Temple's inequality by Wick ordering in two dimensions

A particle in two dimensions has H = −∇² + V with V = x⁴ − x³y/10 + y⁴/5 + x² + 4y² (ħ²/2m = 1). E₀ is its lowest energy. Enclose E₀ from the mean and variance of H in a Gaussian.

Bounds are rounded outwards (lower ones down, upper ones up), and energy variances are rounded up. Gaps and percentages come from the rounded numbers as printed.

The ground state is unchanged by every reversal of coordinates that keeps V; let E₁ be the next such level. With V₀ = 4x² + 4y²,
  V − V₀ = (x² − xy/20 − y²/10 − 3/2)² + (19/100)(−xy/38 + y² − 15/19)² + (15/76)(xy − 2/5)² − 12/5
V₀'s first such excited state is the one that grows as x² times its Gaussian, at 2 + 2 + 4 + 4 = 12, so E₁ ≥ 12 − 12/5 = 48/5 = ρ. If E₁ ≥ ρ, then (H − E₀)(H − ρ) ≥ 0, so a state of mean energy η < ρ and variance σ² gives Temple's bounds η − σ²/(ρ − η) ≤ E₀ ≤ η.

If a Gaussian φ² gives x the variance α, the Wick powers :x²: = x² − α, :x³: = x³ − 3αx and :x⁴: = x⁴ − 6αx² + 3α² are orthogonal, with ⟨(:xⁿ:)²⟩ = n!αⁿ. Mixed powers are their products. In them, the constant term of Hφ/φ is η and the rest gives σ².

Take φ = e^(−x² − y²), with variances (1/4, 1/4). Then
  Hφ/φ = x⁴ − x³y/10 + y⁴/5 − 3x² + 4
    = :x⁴: − (1/10):x³y: + (1/5):y⁴: − (3/2):x²: − (3/40):xy: + (3/10):y²: + 139/40
  σ² = (3/32) + (1/10)²(3/128) + (1/5)²(3/32) + (3/2)²(1/8) + (3/40)²(1/16) + (3/10)²(1/8) ≤ 0.391
with 72% of that from :x²:. So η = 139/40 and E₀ ≥ 139/40 − 0.391/(48/5 − 139/40) > 3.4111.

Take φ = e^(−5x²/6 − y²), with variances (3/10, 1/4). Then
  Hφ/φ = x⁴ − x³y/10 + y⁴/5 − 16x²/9 + 11/3
    = :x⁴: − (1/10):x³y: + (1/5):y⁴: + (1/45):x²: − (9/100):xy: + (3/10):y²: + 4129/1200
  σ² = (243/1250) + (1/10)²(81/2000) + (1/5)²(3/32) + (1/45)²(9/50) + (9/100)²(3/40) + (3/10)²(1/8) ≤ 0.211
with 92% of that from :x⁴:. So η = 4129/1200 and E₀ ≥ 4129/1200 − 0.211/(48/5 − 4129/1200) > 3.4065.

So 3.4111 ≤ E₀ ≤ 3.4409, a gap of 0.87% of the zero-point energy. Numerically (uncertified) E₀ ≈ 3.42827. On the same scale the lower bounds 3.4111 and 3.4065 miss it by 0.50% and 0.64%, and the upper bounds 3.4750 and 3.4409 by 1.4% and 0.37%.